Ternary alloy on the layered tetragonal lattice: how to share the energy among clusters

The infinite layered tetragonal lattice consists of the integer points (x, y, z), with metric R² = 2x² + 2y² + 3z². Each site holds an atom X, Y or Z. An X or Y has the energy −μ, and a pair of them has V, labelled by its symmetry class and species. Z has no energy.

class | R² | example | pairs per site
1 | 2 | (0,0,0) to (1,0,0) | 2
2 | 3 | (0,0,0) to (0,0,1) | 1

Bound the ground-state energy per site, E₀, for (V₁_XX, V₁_YY, V₁_XY, V₂_XX, V₂_YY, V₂_XY, μ_X, μ_Y) = (3, 1, 3, 1, 1, −2, 6, 7), (10, 10, 2, 3, −8, 4, 9, 4) and (4, 3, 1, 3, 2, 2, 6, 8).

With θ and P the fractions of sites and of ordered pairs that hold those species, the energy per site is E = 2V₁_XX P₁_XX + 2V₁_YY P₁_YY + 4V₁_XY P₁_XY + V₂_XX P₂_XX + V₂_YY P₂_YY + 2V₂_XY P₂_XY − μ_X θ_X − μ_Y θ_Y. If a cluster's energy ε averages to E over its symmetry images, then E₀ ≥ min ε. Equal shares divide each coefficient by the number of such terms in the cluster. Optimized shares, from a linear program, move weight between terms that are congruent under the lattice's symmetries. Consistent marginals also allow differences of congruent products that are not in H, which average to zero too. Every bound is checked exactly on all states. The clusters need not be nested, and a site's letter also stands for its value.

sites | cluster | terms in θ_X, θ_Y, P₁_XX, P₁_YY, P₁_XY, P₂_XX, P₂_YY, P₂_XY | states up to symmetry
4 | a (0,0,0), b (1,0,0), c (0,0,1), d (1,0,1) | 4, 4, 2, 2, 4, 2, 2, 4 | 27
5 | a (0,0,−1), b (0,0,0), c (1,0,0), d (0,1,0), e (0,0,1) | 5, 5, 2, 2, 4, 2, 2, 4 | 108
6 | a (0,0,0), b (1,0,0), c (0,0,1), d (1,0,1), e (0,0,2), f (1,0,2) | 6, 6, 3, 3, 6, 4, 4, 8 | 216
8 | a (0,0,0), b (1,0,0), c (0,1,0), d (1,1,0), e (0,0,1), f (1,0,1), g (0,1,1), k (1,1,1) | 8, 8, 8, 8, 16, 4, 4, 8 | 549

The 4-site cluster can be checked by hand. The table below lists its states up to symmetry, with their sums of the terms in θ_X, θ_Y, P₁_XX, P₁_YY, P₁_XY, P₂_XX, P₂_YY, P₂_XY, and their energies.
For (3, 1, 3, 1, 1, −2, 6, 7), equal shares for (θ_X, θ_Y, P₁_XX, P₁_YY, P₁_XY, P₂_XX, P₂_YY, P₂_XY) are (−3/2, −7/4, 3, 1, 3, 1/2, 1/2, −1), which gives ε₁ ≥ −5.
For (10, 10, 2, 3, −8, 4, 9, 4), equal shares are (−9/4, −1, 10, 10, 2, 3/2, −4, 2), which gives ε₂ ≥ −25/4.
For (4, 3, 1, 3, 2, 2, 6, 8), equal shares are (−3/2, −2, 4, 3, 1, 3/2, 1, 1), which gives ε₃ ≥ −4.

abcd | sums of its terms | 4ε₁ | 4ε₂ | 2ε₃
ZZZZ | 0, 0, 0, 0, 0, 0, 0, 0 | 0 | 0 | 0
ZZZX | 1, 0, 0, 0, 0, 0, 0, 0 | −6 | −9 | −3
ZZZY | 0, 1, 0, 0, 0, 0, 0, 0 | −7 | −4 | −4
ZZXX | 2, 0, 1, 0, 0, 0, 0, 0 | 0 | 22 | 2
ZZXY | 1, 1, 0, 0, 1, 0, 0, 0 | −1 | −5 | −5
ZZYY | 0, 2, 0, 1, 0, 0, 0, 0 | −10 | 32 | −2
ZXZX | 2, 0, 0, 0, 0, 1, 0, 0 | −10 | −12 | −3
ZXZY | 1, 1, 0, 0, 0, 0, 0, 1 | −17 | −5 | −5
ZXXZ | 2, 0, 0, 0, 0, 0, 0, 0 | −12 | −18 | −6
ZXXX | 3, 0, 1, 0, 0, 1, 0, 0 | −4 | 19 | 2
ZXXY | 2, 1, 0, 0, 1, 0, 0, 1 | −11 | −6 | −6
ZXYZ | 1, 1, 0, 0, 0, 0, 0, 0 | −13 | −13 | −7
ZXYX | 2, 1, 0, 0, 1, 1, 0, 0 | −5 | −8 | −5
ZXYY | 1, 2, 0, 1, 0, 0, 0, 1 | −20 | 31 | −3
ZYZY | 0, 2, 0, 0, 0, 0, 1, 0 | −12 | −24 | −6
ZYXX | 2, 1, 1, 0, 0, 0, 0, 1 | −11 | 26 | 0
ZYXY | 1, 2, 0, 0, 1, 0, 1, 0 | −6 | −25 | −7
ZYYZ | 0, 2, 0, 0, 0, 0, 0, 0 | −14 | −8 | −8
ZYYX | 1, 2, 0, 0, 1, 0, 0, 1 | −12 | −1 | −7
ZYYY | 0, 3, 0, 1, 0, 0, 1, 0 | −15 | 12 | −4
XXXX | 4, 0, 2, 0, 0, 2, 0, 0 | 4 | 56 | 10
XXXY | 3, 1, 1, 0, 1, 1, 0, 1 | −3 | 31 | 2
XXYY | 2, 2, 1, 1, 0, 0, 0, 2 | −18 | 70 | 4
XYXY | 2, 2, 0, 0, 2, 1, 1, 0 | 2 | −20 | −5
XYYX | 2, 2, 0, 0, 2, 0, 0, 2 | −10 | 6 | −6
XYYY | 1, 3, 0, 1, 1, 0, 1, 1 | −13 | 19 | −3
YYYY | 0, 4, 0, 2, 0, 0, 2, 0 | −16 | 32 | 0

For (3, 1, 3, 1, 1, −2, 6, 7), take species X where 2x + 2y + z ≡ 0 mod 4; species Z for 2; otherwise species Y (4-site cell). Its moments (θ_X, θ_Y, P₁_XX, P₁_YY, P₁_XY, P₂_XX, P₂_YY, P₂_XY) are (1/4, 1/2, 0, 1/2, 0, 0, 0, 1/4), so E₀ ≤ −5. The table gives a lowest state of each cluster under equal shares, and its lower bounds. Gaps, in brackets, are relative to the ordering energy (a uniformly random configuration’s energy minus this one’s), −7/3 + 5 = 8/3. Consistent marginals gain nothing over optimized shares on these clusters. An entry “same” repeats the bound to its left.

sites | lowest state | equal | optimized
4 | ZXYY | −5 | same
5 | XYYYX | −33/5 (60%) | −5
6 | YYZXYY | −16/3 (13%) | −5
8 | ZXXZYYYY | −5 | same

So E₀ = −5. On 5 sites equal shares pick XYYYX, which, averaged over the cluster's symmetries, gives ⟨cˣ⟩ = 0 but ⟨aˣ⟩ = 1 (aˣ is 1 if a holds X, and otherwise 0), although these are congruent.

For (10, 10, 2, 3, −8, 4, 9, 4), take species X at (0,0,0); species Z at (0,0,1); otherwise species Y, with periods (1,1,0), (1,−1,0), (0,0,2) (4-site cell). Its moments are (1/4, 1/2, 0, 0, 1/4, 0, 1/2, 0), so E₀ ≤ −25/4. Gaps, in brackets, are relative to the ordering energy, 4/3 + 25/4 = 91/12. Consistent marginals gain nothing over optimized shares on these clusters.

sites | lowest state | equal | optimized
4 | ZYXY | −25/4 | same
5 | YYZZY | −52/5 (55%) | −25/4
6 | XYZYXY | −19/3 (1.1%) | −25/4
8 | ZYYZXYYX | −25/4 | same

So E₀ = −25/4. On 5 sites equal shares pick YYZZY, which gives ⟨cʸ⟩ = 0 but ⟨aʸ⟩ = 1.

For (4, 3, 1, 3, 2, 2, 6, 8), take species Y where x + y + z ≡ 0 mod 2; otherwise species Z (2-site cell). Its moments are (0, 1/2, 0, 0, 0, 0, 0, 0), so E₀ ≤ −4. Gaps, in brackets, are relative to the ordering energy, −5/3 + 4 = 7/3. Consistent marginals gain nothing over optimized shares on these clusters.

sites | lowest state | equal | optimized
4 | ZYYZ | −4 | same
5 | YZYYY | −32/5 (103%) | −4
6 | ZYYZZY | −4 | same
8 | ZYYZYZZY | −4 | same

So E₀ = −4. On 5 sites equal shares pick YZYYY, which gives ⟨bʸ⟩ = 0 but ⟨aʸ⟩ = 1.

The linear programs for the two largest clusters took 0.09 s on 6 sites and 0.1 s on 8 sites.